Raising a lower bound with T1 and T2 operators, a few at a time: two C–C σ bonds of methylcyclopropane with its C1–C2 bond stretched to 3.75 Å

Methylcyclopropane (C₄H₈, SMILES CC1CC1, with its heavy atoms numbered from the left), with its C1–C2 bond stretched from 1.51 to 3.75 Å. Bond lengths in Å: C2–C3 1.50. We keep 4 electrons in 4 atom-centred combinations of RHF/6-31G orbitals, and freeze the other 28. They are 1 = sp(C2→C3), 2 = sp(C3→C2), 3 = sp(C1→C2), 4 = sp(C2→C1).

Let a_p and b_p remove an up and a down electron from orbital p, and E_pq = a_p†a_q + b_p†b_q. Then H = Σ h_pq E_pq + ½ Σ (pq|rs) (E_pq E_rs − δ_qr E_ps) is defined by these rounded integrals, with h_pq = h_qp and (pq|rs) = (qp|rs) = (rs|pq). Any others are set to zero. That can drop small repulsion integrals, apart from their mean field, which we add to h. With that and the rounding, this H is only a model of the active space. Energies are in millihartree.
h11 = −1575, h22 = −1349, h33 = −868, h44 = −1418, h12 = −418, h13 = 11, h14 = −78, h23 = 12, h24 = 31, h34 = −9
(11|11) = 779, (11|22) = 465, (11|33) = 164, (11|44) = 556, (22|22) = 762, (22|33) = 138, (22|44) = 329, (33|33) = 544, (33|44) = 190, (44|44) = 588
(12|12) = 12, (14|14) = 51, (24|24) = 4, (34|34) = 4
(11|12) = 14, (11|13) = 2, (11|14) = 13, (11|23) = −5, (11|34) = −21, (22|12) = 9, (22|13) = 4, (22|23) = −7, (22|24) = −23, (22|34) = −10, (33|13) = −2, (33|14) = 5, (33|23) = 3, (33|24) = 3, (33|34) = −10, (44|12) = −4, (44|14) = 19, (44|23) = −2, (44|24) = 12, (44|34) = −14
(12|14) = 3, (12|24) = −2, (13|14) = −3, (14|23) = 2

E₀ is the lowest energy of this finite-basis H for 4 electrons with total spin 0. ⟨H⟩ is linear in the moments γ_pq = ⟨E_pq⟩ and Γ(pq|rs) = ⟨E_pq E_rs⟩ − δ_qr γ_ps, the spin-free one- and two-electron reduced density matrices (RDMs). As H is real, we can take the state to be real, with γ_pq = γ_qp and Γ(pq|rs) = Γ(rs|pq) = Γ(qp|sr). Minimizing ⟨H⟩ over all values of the moments that meet a chosen set of necessary conditions is a semidefinite program, and gives a lower bound (the variational 2-RDM method, or bootstrap).

Our operators are the excitations E_pq, the triplet excitations M_pq = √6 b_p†a_q, the singlet pairs S_pq = b_q a_p + b_p a_q, the triplet pairs T_pq = √6 a_q a_p, the hole pairs S† and T†, and c_p = √2 a_p and c†. The square roots only clear fractions. Averaging a state over all directions of its spin leaves γ and Γ unchanged, so we always do so, for trial states too. Then γ and Γ determine the averages of our operators' products, through ⟨a_p†a_q⟩ = γ_pq/2, ⟨a_p†b_r†b_s a_q⟩ = [2Γ(pq|rs) + Γ(ps|rq)]/6 and ⟨a_p†a_r†a_s a_q⟩ = [Γ(pq|rs) − Γ(ps|rq)]/6, and the same with a and b exchanged.

The N-representability conditions that we impose are:
- Sum rules, two for the number of electrons and one for the total spin: Σ γ_pp = 4, Σ_r Γ(pq|rr) = 3γ_pq and Σ_r Γ(pr|rq) = 0.
- The square O†O has ⟨O†O⟩ ≥ 0 for every real combination O of the operators in a chosen basis, so that their moment matrix ⟨A†B⟩ is positive semidefinite. It has a block for each type of operator, and the constant 1 counts as type E. Complete blocks give the P (S, T), Q (S†, T†) and G (E, M) conditions.

For a cubic operator O, the three-body terms cancel in the anticommutator {O†, O} = O†O + OO†, which we take as its square. So ⟨{O†, O}⟩ ≥ 0 is one more condition on the same moments (Erdahl). Cubic operators in the basis get blocks of their own, with entries ⟨{A†, B}⟩. The blocks Ec and Ma hold the products E_pq c_r (spin 1/2) and M_pq a_r (spin 3/2), and if complete they give the T2 condition. Sc and Ta hold S_pq c_r (spin 1/2) and T_pq a_r (spin 3/2), and give T1. Not all are independent, as S_pq c_r + S_qr c_p + S_rp c_q = 0.

This H is small enough to diagonalize, so we do that first. To make a trial state, we take the main kets of the exact lowest state, and optimize and round their amplitudes. This trial state, which we don't normalize, gives an upper bound. In its kets, pq creates the singlet pair a_p†b_q† + a_q†b_p†, and pp creates a_p†b_p†.
ψ = 200|12 34⟩ + 164|22 34⟩ + 160|11 34⟩ + 51|11 33⟩ + 51|12 33⟩ + 50|12 44⟩ + 46|22 44⟩ + 38|11 44⟩ + 35|22 33⟩ − 24|11 23⟩ + 20|13 22⟩ + 10|14 23⟩ + 9|24 33⟩ − 7|23 44⟩ + 6|14 33⟩ − 2|33 44⟩ − |11 24⟩
Its energy is U ≈ −4095.355, and its correlation energy, counted from the determinant of its most occupied natural orbitals, is 128. The orbitals hold 1.00, 1.01, 1.00 and 0.99 electrons. By the gap we mean U minus the lower bound, and by a gain or loss a rise or fall of the lower bound. We also use E₀ to judge our progress and decide when to stop.

We start with every linear and quadratic operator in the basis. The bound is then −4096.881.

At each step we look for single operators or small groups that would rule out the current minimizer, and shortlist them, mainly by cheap estimates that use ψ. We try each candidate by solving again, and keep the one that raises the bound most per operator. Those that we show or work through are picked afterwards: the winner, and a sample that favours large gains and violations. Choices are made before rounding, and ties or very near ties are broken arbitrarily. Gains, losses and computed bounds follow from the rounded gaps, so a very small gain or loss shows as zero. Moments, matrix entries, weights and other diagnostics are each rounded from unrounded values, so they can disagree in the last digits, or show as zero when small. Numbers are computed in floating point unless they are called proved. Proved bounds are rounded outwards, and the windows between them come from the printed numbers, as do percentages. By the minimizer we mean the optimal moments, taken near their analytic centre if they aren't unique.

The dual solution is a certificate: it writes ⟨H⟩ as the bound plus nonnegative terms, such as weighted squares. A term's slack is its value in ψ, so the slacks add up to the gap and show where the bound, or ψ, falls short. In a tight certificate, an operator's square can therefore have a large weight only if the operator nearly annihilates ψ. A certificate's split into squares isn't unique, so squares that we quote in different places can come from different splits. In tables, O combines the new operators, and perhaps some already in the basis, so that its square has a negative average at the minimizer.

Step 1. The gap is 1.526. We try 22 candidates, and show 8.
The off-diagonal moments that lower the minimizer's energy most, relative to ψ, are Γ(14|41) = −0.555 (−0.529 in ψ; coefficient 51 in ⟨H⟩, counting every term with this moment), Γ(11|34) = 0.496 (0.490 in ψ; coefficient −42 in ⟨H⟩) and Γ(13|14) = 0.024 (0.004 in ψ; coefficient −6 in ⟨H⟩).
add | O | ⟨{O†, O}⟩ | in ψ | gain
M11a3, M43a4 | M43a4 + 0.1 M11a3 | −0.0094 | 0.0073 | 0.389
M22a3, M43a4 | M43a4 − 0.1 M22a3 | −0.0070 | 0.0076 | 0.389
S11c3, S14c2, S14c3, S22c3, S24c1 | S14c2 − 0.7 S24c1 + 0.5 S11c3 − 0.4 S22c3 − 0.1 S14c3 | −0.040 | 0.0092 | 1.079
S11c3, S14c2, S22c3, S24c1 | S14c2 − 0.7 S24c1 + 0.4 S11c3 − 0.3 S22c3 | −0.030 | 0.016 | 0.677
S11c3, S14c2, S24c1 | S14c2 − 0.8 S24c1 + 0.05 S11c3 | −0.023 | 0.0072 | 0.460
S14c2, S14c3, S24c1 | S14c2 − 0.8 S24c1 − 0.1 S14c3 | −0.023 | 0.0087 | 0.531
S14c2, S24c1 | S14c2 − 0.8 S24c1 | −0.022 | 0.010 | 0.389
S23c4, S33c1 | S33c1 + 0.6 S23c4 | −0.013 | 0.0086 | 0.143
We keep S11c3, S14c2, S14c3, S22c3 and S24c1. To see why S22c3 and S11c3 go together, note that S22c3|22 34⟩ = S11c3|11 34⟩. These kets have amplitudes 164 and 160 in ψ, so they cancel in S22c3 − S11c3. Its square averages to 0.040 in ψ, against 1.6 for S22c3 alone. The new certificate has S11c3 in the square of S14c2 − 0.8 S24c1 + 0.41 S11c3 − 0.38 S22c3 + …, with weight 45.

Step 2. The gap is 0.447. We try 25 candidates, and show 10.
Terms with most slack, taking at most one from each block: the square of E11 − 0.88 E22 + 0.78 E21 − 0.78 E12 + … with weight 112 has 0.11; the square of S14c2 − 0.8 S24c1 + 0.41 S11c3 − 0.38 S22c3 + … with weight 45 has 0.05.
The minimizer has Γ(12|34) = 0.529 (0.509 in ψ; coefficient 0 in ⟨H⟩) and Γ(14|32) = −0.256 (−0.245 in ψ; coefficient 4 in ⟨H⟩). For A = M32a4 and B = M31a3,
⟨{A†, A}⟩ = 3γ33 − 2Γ(22|33) + Γ(22|44) − Γ(23|32) − Γ(24|42) − 2Γ(33|44) − Γ(34|43) = 0.2201
⟨{A†, B}⟩ = Γ(12|34) − Γ(14|32) = 0.785, ⟨{B†, B}⟩ = 3γ33 − Γ(11|33) − 2Γ(13|31) − 3Γ(33|33) = 2.72
So O = A − 0.3B has ⟨{O†, O}⟩ = −0.0061, against 0.0050 in ψ.
Adding M31a3 and M32a4 gains 0.010, though neither helps alone.
Other candidates:
add | O | ⟨{O†, O}⟩ | in ψ | gain
S11c4, S23c4, S44c2 | S44c2 + 0.6 S14c3 + 0.1 S11c4 + 0.1 S24c1 − 0.04 S23c4 | −0.011 | 0.0069 | 0.048
S12c3 | S14c2 − 0.8 S24c1 + 0.42 S11c3 − 0.39 S22c3 − 0.09 S14c3 + 0.01 S12c3 | −0.00021 | 0.0011 | 0.009
S13c2 | S14c2 − 0.8 S24c1 + 0.42 S11c3 − 0.39 S22c3 − 0.09 S14c3 − 0.02 S13c2 | −0.00021 | 0.0011 | 0.009
S13c4 | S14c2 − 0.79 S24c1 + 0.44 S11c3 − 0.4 S22c3 − 0.09 S13c4 | −0.00035 | 0.0013 | 0.010
S23c4 | S14c2 − 0.85 S24c1 + 0.08 S23c4 − 0.05 S14c3 + 0.03 S11c3 | −0.0012 | 0.00055 | 0.027
S24c3 | S14c2 − 0.87 S24c1 + 0.08 S24c3 − 0.05 S14c3 | −0.00071 | 0.0010 | 0.023
S33c4 | S33c4 − 0.5 S14c2 + 0.44 S24c1 + 0.1 S14c3 | −0.00093 | 0.00078 | 0.024
S34c2 | S14c2 − 0.86 S24c1 − 0.05 S14c3 − 0.04 S34c2 + 0.02 S22c3 | −0.0012 | 0.00046 | 0.025
S44c1 | S14c2 − 0.84 S24c1 − 0.15 S44c1 − 0.05 S14c3 + 0.03 S11c3 | −0.00074 | 0.0013 | 0.011
We keep S23c4, which takes three electrons from sp(C3→C2), sp(C1→C2) and sp(C2→C1). The new certificate has S23c4 in the square of S14c2 − 0.82 S24c1 + 0.25 S11c3 + 0.04 S23c4 + …, with weight 54.

Step 3. The gap is 0.420. We try 23 candidates, and show 10.
Slack in each block or other part of the certificate, leaving out any that rounds to zero: E 0.195, M 0.062, S 0.035, S† 0.082, T 0.005, T† 0.005, Sc 0.036.
The minimizer has Γ(12|34) = 0.528 (0.509 in ψ; coefficient 0 in ⟨H⟩). For A = S44c2, B = S34c1, C = S22c4 and D = S44c1,
⟨{A†, A}⟩ = 8 − 4γ22 − 8γ44 + 4Γ(22|44) + 4Γ(44|44) = 0.3112
⟨{A†, B}⟩ = 2Γ(12|34) = 1.0552, ⟨{B†, B}⟩ = 4 − 2γ11 − 2γ33 − 2γ44 + Γ(11|33) + Γ(11|44) + 2Γ(33|44) + 2Γ(34|43) = 3.711
⟨{A†, C}⟩ = 4γ24 − 4Γ(22|24) − 4Γ(24|44) = −0.148, ⟨{B†, C}⟩ = −2Γ(12|32) = 0.032, ⟨{C†, C}⟩ = 8 − 8γ22 − 4γ44 + 4Γ(22|22) + 4Γ(22|44) = 1.66
⟨{A†, D}⟩ = −4γ12 + 4Γ(12|44) = −0.014, ⟨{B†, D}⟩ = −4γ34 + 2Γ(11|34) + 4Γ(34|44) = 0.01, ⟨{C†, D}⟩ = −4Γ(12|42) = 0.08, ⟨{D†, D}⟩ = 8 − 4γ11 − 8γ44 + 4Γ(11|44) + 4Γ(44|44) = 0.23
So O = A − 0.28B + 0.1C + 0.04D has ⟨{O†, O}⟩ = −0.0039, against 0.0093 in ψ.
Adding S22c4, S34c1, S44c1 and S44c2 gains 0.069.
Other candidates:
add | O | ⟨{O†, O}⟩ | in ψ | gain
M31a3, M32a4 | M32a4 − 0.3 M31a3 | −0.0054 | 0.0050 | 0.007
S11c2 | S14c2 − 0.8 S24c1 + 0.5 S11c3 − 0.47 S22c3 + 0.3 S11c2 − 0.1 S14c3 | −0.0012 | 0.0027 | 0.015
S13c2, S22c4, S44c2 | S44c2 + 0.6 S14c3 + 0.1 S13c2 + 0.1 S22c4 + 0.1 S24c1 | −0.012 | 0.0042 | 0.036
S22c1 | S14c2 − 0.82 S24c1 + 0.56 S11c3 − 0.53 S22c3 − 0.5 S22c1 − 0.1 S14c3 | −0.00095 | 0.0026 | 0.003
S22c4, S44c1, S44c2 | S44c2 + 0.6 S14c3 − 0.6 S44c1 − 0.4 S23c4 + 0.2 S24c1 + 0.1 S22c4 | −0.019 | 0.014 | 0.040
S22c4, S44c2 | S44c2 + 0.6 S14c3 + 0.1 S22c4 + 0.1 S24c1 | −0.0070 | 0.0083 | 0.021
S33c1 | S33c1 + 0.6 S23c4 | −0.0054 | 0.0086 | 0.008
S33c4 | S33c4 + 0.06 S14c3 + 0.04 S23c4 + 0.02 S22c3 | −0.00083 | 0.00035 | 0.014
S44c2 | S44c2 − 0.9 S14c2 + 0.9 S24c1 + 0.65 S14c3 − 0.1 S23c4 | −0.0071 | 0.014 | 0.007
We keep S22c4, S34c1, S44c1 and S44c2. Note that (S14c3)†|12 34⟩ = −0.5 (S34c1)†|12 34⟩ and (S14c3)†|14 23⟩ = (S34c1)†|12 34⟩. In ψ, |12 34⟩ and |14 23⟩ have amplitudes 200 and 10, so they cancel in the adjoint of S14c3 + 0.45 S34c1. Its square averages to 0.011 in ψ, against 0.85 for S14c3 alone. The new certificate has S34c1 in the square of S11c3 − 0.93 S22c3 + 0.89 S14c2 + 0.47 S14c3 + 0.41 S44c1 + 0.39 S34c1 + …, with weight 9.2, and its cross terms with S34c1 supply −12 of the coefficient −18 of γ34 in ⟨H⟩.

Step 4. The gap is 0.351. We try 18 candidates, and show 6.
The minimizer has Γ(13|24) = 0.014 (0.007 in ψ; coefficient 0 in ⟨H⟩). For A = M31a2 and B = M33a4,
⟨{A†, A}⟩ = 3γ33 + Γ(11|22) − 2Γ(11|33) − Γ(12|21) − Γ(13|31) − 2Γ(22|33) − Γ(23|32) = 0.0026
⟨{A†, B}⟩ = Γ(13|24) − Γ(14|23) = 0.0097, ⟨{B†, B}⟩ = 3γ33 − 3Γ(33|33) − Γ(33|44) − 2Γ(34|43) = 0.028
So O = A − 0.3B has ⟨{O†, O}⟩ = −0.00070, against 0.00056 in ψ.
Adding M31a2 and M33a4 gains 0.003, though neither helps alone.
Other candidates:
add | O | ⟨{O†, O}⟩ | in ψ | gain
S11c2 | S11c2 − 0.1 S14c2 + 0.1 S22c4 − 0.04 S11c3 | −0.0016 | 0.00025 | 0.061
S11c4 | S44c2 + 0.6 S11c4 + 0.55 S14c3 − 0.5 S22c4 + 0.06 S24c1 | −0.0050 | 0.0030 | 0.036
S23c1 | S44c2 + 0.6 S14c3 + 0.46 S22c3 − 0.45 S11c3 + 0.15 S23c1 + 0.14 S22c4 | −0.0026 | 0.0057 | 0.056
S33c2 | S44c2 − 0.5 S33c2 − 0.16 S34c1 + 0.1 S14c2 + 0.1 S22c4 | −0.0033 | 0.0013 | 0.098
S34c2 | S44c2 + 0.6 S14c3 − 0.6 S23c4 − 0.28 S34c2 + 0.14 S14c2 + 0.07 S22c4 | −0.0019 | 0.0027 | 0.033
We keep S33c2, which takes three electrons from sp(C3→C2) and sp(C1→C2). The new certificate has S33c2 in the square of S44c2 − 0.59 S33c2 − 0.2 S34c1 − 0.11 S14c3 + …, with weight 26.

Step 5. The gap is 0.253. We try 19 candidates, and show 8.
Terms with most slack: the square of E22 − 0.5 E21 + 0.48 E12 − 0.45 + … with weight 278 has 0.042; the square of S44† + 0.8 S12† + 0.73 S11† + 0.53 S14† + … with weight 18 has 0.040.
(a) The minimizer has Γ(12|14) = 0.044 (0.040 in ψ; coefficient 6 in ⟨H⟩). For A = S11c2, B = S14c2, C = S22c4 and D = S11c3,
⟨{A†, A}⟩ = 8 − 8γ11 − 4γ22 + 4Γ(11|11) + 4Γ(11|22) = 0.0217
⟨{A†, B}⟩ = −4γ14 + 4Γ(11|14) + 2Γ(14|22) = 0.0377, ⟨{B†, B}⟩ = 4 − 2γ11 − 2γ22 − 2γ44 + Γ(11|22) + 2Γ(11|44) + 2Γ(14|41) + Γ(22|44) = 0.51
⟨{A†, C}⟩ = −4Γ(12|14) = −0.1765, ⟨{B†, C}⟩ = 2γ12 − 2Γ(12|22) − 2Γ(12|44) − 2Γ(14|42) = −0.007, ⟨{C†, C}⟩ = 8 − 8γ22 − 4γ44 + 4Γ(22|22) + 4Γ(22|44) = 1.66
⟨{A†, D}⟩ = −4γ23 + 4Γ(11|23) = 0.011, ⟨{B†, D}⟩ = 2Γ(14|32) = −0.49, ⟨{C†, D}⟩ = 0, ⟨{D†, D}⟩ = 8 − 8γ11 − 4γ33 + 4Γ(11|11) + 4Γ(11|33) = 1.67
So O = A − 0.1B + 0.1C − 0.04D has ⟨{O†, O}⟩ = −0.0014, against 0.00025 in ψ.
Adding S11c2 gains 0.062.
(b) The minimizer has Γ(22|34) = 0.472 (0.476 in ψ; coefficient −20 in ⟨H⟩). For A = M31a2, B = M41a2 and C = M42a4,
⟨{A†, A}⟩ = 3γ33 + Γ(11|22) − 2Γ(11|33) − Γ(12|21) − Γ(13|31) − 2Γ(22|33) − Γ(23|32) = 0.00281
⟨{A†, B}⟩ = 3γ34 − 2Γ(11|34) − Γ(13|41) − 2Γ(22|34) − Γ(23|42) = 0.0017, ⟨{B†, B}⟩ = 3γ44 + Γ(11|22) − 2Γ(11|44) − Γ(12|21) − Γ(14|41) − 2Γ(22|44) − Γ(24|42) = 0.0230
⟨{A†, C}⟩ = Γ(13|44) + 2Γ(14|43) = 0.0686, ⟨{B†, C}⟩ = Γ(12|24) − Γ(14|22) + 3Γ(14|44) = −0.137, ⟨{C†, C}⟩ = 3γ44 − Γ(22|44) − 2Γ(24|42) − 3Γ(44|44) = 2.70
So O = A − 0.3B − 0.04C has ⟨{O†, O}⟩ = −0.00060, against 0.00012 in ψ.
Adding M31a2, M41a2 and M42a4 gains 0.003, though none of them helps alone.
Gains from other candidates: S11c4 → 0.021; S11c4, S33c4 and S44c3 → 0.101; S23c1 → 0.013; S24c3 → 0.026; S33c4 → 0.022; S34c2 → 0.026.
We keep S11c2, which takes three electrons from sp(C2→C3) and sp(C3→C2). The new certificate has S11c2 in the square of S11c2 + 0.1 S22c4 − 0.06 S24c1 − 0.03 S11c3 + …, with weight 47, and its cross terms with S11c2 supply 10 of the coefficient 24 of γ23 in ⟨H⟩.

Step 6. The gap is 0.191. We try 15 candidates, and show 5.
Slack by part: E 0.056, M 0.011, S 0.020, S† 0.068, Sc 0.036.
The minimizer has Γ(14|43) = 0.0461 (0.0430 in ψ; coefficient 0 in ⟨H⟩). For A = S33c4, B = S44c2, C = S14c3 and D = S22c4,
⟨{A†, A}⟩ = 8 − 8γ33 − 4γ44 + 4Γ(33|33) + 4Γ(33|44) = 0.00402
⟨{A†, B}⟩ = −4Γ(23|43) = 0.02129, ⟨{B†, B}⟩ = 8 − 4γ22 − 8γ44 + 4Γ(22|44) + 4Γ(44|44) = 0.3049
⟨{A†, C}⟩ = 2γ13 − 2Γ(13|33) − 2Γ(13|44) − 2Γ(14|43) = −0.04493, ⟨{B†, C}⟩ = 2Γ(14|32) = −0.4921, ⟨{C†, C}⟩ = 4 − 2γ11 − 2γ33 − 2γ44 + Γ(11|33) + 2Γ(11|44) + 2Γ(14|41) + Γ(33|44) = 0.8506
⟨{A†, D}⟩ = 4Γ(23|23) = −0.0069, ⟨{B†, D}⟩ = 4γ24 − 4Γ(22|24) − 4Γ(24|44) = −0.138, ⟨{C†, D}⟩ = −2Γ(12|32) = 0.033, ⟨{D†, D}⟩ = 8 − 8γ22 − 4γ44 + 4Γ(22|22) + 4Γ(22|44) = 1.66
So O = A + 0.4B + 0.29C + 0.03D has ⟨{O†, O}⟩ = −0.00051, against 0.0029 in ψ.
Adding S33c4 gains 0.018.
Other candidates:
add | O | ⟨{O†, O}⟩ | in ψ | gain
S11c4, S33c4, S44c3 | S33c4 + 0.7 S44c3 + 0.5 S44c2 + 0.4 S14c3 + 0.2 S44c1 + 0.04 S11c4 | −0.0058 | 0.0029 | 0.072
S13c2 | S22c3 − 0.97 S11c3 − 0.8 S11c2 − 0.32 S44c1 + 0.12 S14c3 + 0.1 S13c2 | −0.00027 | 0.0010 | 0.007
S22c1 | S11c2 − S22c1 − 0.6 S14c2 + 0.3 S24c1 + 0.15 S22c4 − 0.04 S22c3 | −0.0030 | 0.0030 | 0.036
S33c1 | S14c2 + S33c1 − 0.8 S24c1 + 0.46 S23c4 − 0.4 S44c1 + 0.05 S11c3 | −0.0053 | 0.0067 | 0.020
We keep S22c1, which takes three electrons from sp(C2→C3) and sp(C3→C2).

Step 7. The gap is 0.155. We try 15 candidates, and show 6.
Terms with most slack: the square of E22 − 0.63 E21 + 0.61 E12 − 0.5 E11 + … with weight 202 has 0.041; the square of S12† + 0.95 S44† + 0.71 S11† + 0.5 S22† + … with weight 22 has 0.026.
add | O | ⟨{O†, O}⟩ | in ψ | gain
S11c4 | S44c2 + 0.66 S11c4 − 0.54 S22c4 − 0.5 S22c1 − 0.5 S33c2 + 0.3 S14c3 | −0.0042 | 0.0011 | 0.024
S12c3 | S22c1 − 0.7 S11c2 + 0.2 S14c2 − 0.14 S22c4 + 0.03 S12c3 + 0.02 S11c3 | −0.00046 | 0.00024 | 0.019
S24c3 | S22c1 + 0.31 S23c4 − 0.3 S24c3 + 0.1 S24c1 − 0.05 S22c4 + 0.04 S11c3 | −0.00011 | 0.00072 | 0.005
S33c1 | S33c1 + 0.8 S14c2 + 0.7 S22c1 − 0.7 S44c1 − 0.6 S24c1 + 0.29 S23c4 | −0.0060 | 0.0051 | 0.020
S33c4 | S33c4 + 0.9 S44c2 − 0.4 S33c2 − 0.18 S34c1 + 0.1 S22c4 + 0.1 S24c1 | −0.0051 | 0.0024 | 0.023
S34c2 | S22c1 + 0.6 S23c4 + 0.297 S34c2 + 0.096 S24c1 − 0.048 S22c4 + 0.038 S11c3 | −0.00011 | 0.00073 | 0.005
We keep S11c4, which takes three electrons from sp(C2→C3) and sp(C2→C1). Note that (S11c4)†|22 34⟩ = (S22c4)†|11 34⟩. These kets have amplitudes 164 and 160 in ψ, so they cancel in the adjoint of S11c4 − S22c4. Its square averages to 0.014 in ψ, against 1.6 for S11c4 alone. The new certificate has S11c4 in the square of S11c2 + S44c2 − 0.73 S11c3 + 0.55 S11c4 − 0.28 S22c4 + …, with weight 9.0, and its cross terms with S11c4 supply −29 of the coefficient −42 of Γ(11|34) in ⟨H⟩.

Step 8. The gap is 0.131. We try 12 candidates, and show 7.
add | O | ⟨{O†, O}⟩ | in ψ | gain
S12c3 | S22c1 − 0.5 S11c2 − 0.37 S22c4 + 0.24 S11c4 + 0.15 S14c2 + 0.05 S12c3 | −0.00050 | 0.00034 | 0.035
S13c2 | S22c4 − 0.93 S11c4 − 0.7 S22c1 + 0.17 S13c2 + 0.07 S14c3 + 0.06 S22c3 | −0.00054 | 0.0011 | 0.024
S13c2, S23c1, S33c1 | S23c1 − 0.82 S13c2 + 0.4 S33c2 + 0.23 S44c1 − 0.2 S11c2 + 0.05 S33c1 | −0.0015 | 0.00042 | 0.058
S23c1 | S22c1 − 0.5 S11c2 − 0.36 S22c4 + 0.24 S11c4 + 0.14 S14c2 − 0.1 S23c1 | −0.00046 | 0.00046 | 0.040
S33c1 | S33c1 − 0.57 S44c1 + 0.53 S11c4 − 0.49 S22c4 + 0.32 S23c4 + 0.03 S14c2 | −0.00047 | 0.00067 | 0.009
S33c4 | S33c4 + 0.53 S11c3 − 0.5 S22c1 − 0.5 S22c3 + 0.2 S44c1 + 0.08 S23c4 | −0.0014 | 0.00061 | 0.006
S44c3 | S44c3 + 0.6 S44c2 − 0.5 S33c2 + 0.33 S44c1 + 0.2 S14c3 + 0.04 S11c4 | −0.0020 | 0.00087 | 0.023
We keep S23c1, which takes three electrons from sp(C2→C3), sp(C3→C2) and sp(C1→C2).

With 15 operators added, the bound is −4095.446 and the gap is 0.091. We stop here, because little is left to gain in this way.

Gains from completing one block: Ec → 0.062; Ma → 0.020; Sc → 0.020; Ta → 0.000.
Completing every cubic block would leave a gap of 0.029.

To see which of the first 7 choices still matter, we take each out of the final basis in turn:
operators | gain when added | loss if removed now
S11c3, S14c2, S14c3, S22c3, S24c1 | 1.079 | 0.941
S23c4 | 0.027 | 0.026
S22c4, S34c1, S44c1, S44c2 | 0.069 | 0.217
S33c2 | 0.098 | 0.074
S11c2 | 0.062 | 0.071
S22c1 | 0.036 | 0.039
S11c4 | 0.024 | 0.049

A cheaper search takes the candidate with the highest score per operator at each step, without trying the others. Let −v be the lowest eigenvalue that the candidate's block would have at the minimizer, and s the average in ψ of that eigenvector's square. To offset the factors √6, we divide the violations in blocks Ma and Ta by 1.5 before comparing them. From the same start, each score picks up to 13 operators, and stops sooner if it finds no candidate that fits. These are its picks, and the gap after each:
By the violation v: S14c2 and S24c1 → 1.137; S24c3 → 0.784; S33c2 → 0.566; S11c4 and S22c4 → 0.546; S14c3 and S44c2 → 0.414; S23c4 → 0.328; S44c1 → 0.289; S11c2 → 0.231; S44c3 → 0.199; S33c1 → 0.154.
By the relative violation v/(v + s): M22a3 and M43a4 → 1.137; M41a2 → 0.922; M21a2 → 0.820; M31a4 → 0.758; M32a4 → 0.583; M41a4 → 0.529; M42a3 → 0.497; M13a4 → 0.466; M31a2 → 0.446; M21a3 → 0.348; M12a3 → 0.258; M12a4 → 0.215.
By their product v²/(v + s): S14c2 and S24c1 → 1.137; S24c3 → 0.784; S33c2 → 0.566; S11c4 and S22c4 → 0.546; S11c2 → 0.522; S23c4 and S33c1 → 0.421; S44c3 → 0.402; S44c2 → 0.345; S14c3 → 0.184; S44c1 → 0.154.
The search above, which also tried larger groups, left 0.155 after 13 operators.

The sum-of-squares certificate for the conditions that we chose, rounded to rational numbers and verified in exact arithmetic, proves E₀ ≥ −4095.447. These are some of its main squares:
weight | operator | slack
115 | S12 − 0.63 S11 − 0.58 S22 + 0.17 S14 + … | 0.008
42 | M22 + 0.63 M12 − 0.57 M21 + 0.52 M33 + … | 0.007
65 | S14c3 + 0.51 S33c2 + 0.46 S34c1 − 0.4 S44c2 + … | 0.004
43 | S22c1 + 0.5 S14c2 − 0.3 S24c1 + 0.27 S44c2 + … | 0.006
30 | S14c2 − 0.83 S24c1 + 0.44 S11c3 − 0.4 S22c3 + … | 0.005
16 | S11c4 − 0.99 S22c4 − 0.22 S11c3 − 0.19 S44c1 + … | 0.005
Note that S14c2|12 34⟩ = S24c1|12 34⟩ and S14c2|14 23⟩ = −2 S24c1|12 34⟩. In ψ, |12 34⟩ and |14 23⟩ have amplitudes 200 and 10, so they cancel in S14c2 − 0.9 S24c1. Its square averages to 0.0084 in ψ, against 0.51 for S14c2 alone.

With the trial state, we have proved −4095.447 ≤ E₀ ≤ −4095.355, a window of 0.092, or 0.072% of ψ's correlation energy. Our earlier diagonalization gave E₀ ≈ −4095.384, so the lower bound is off by 0.063 and the upper by 0.029.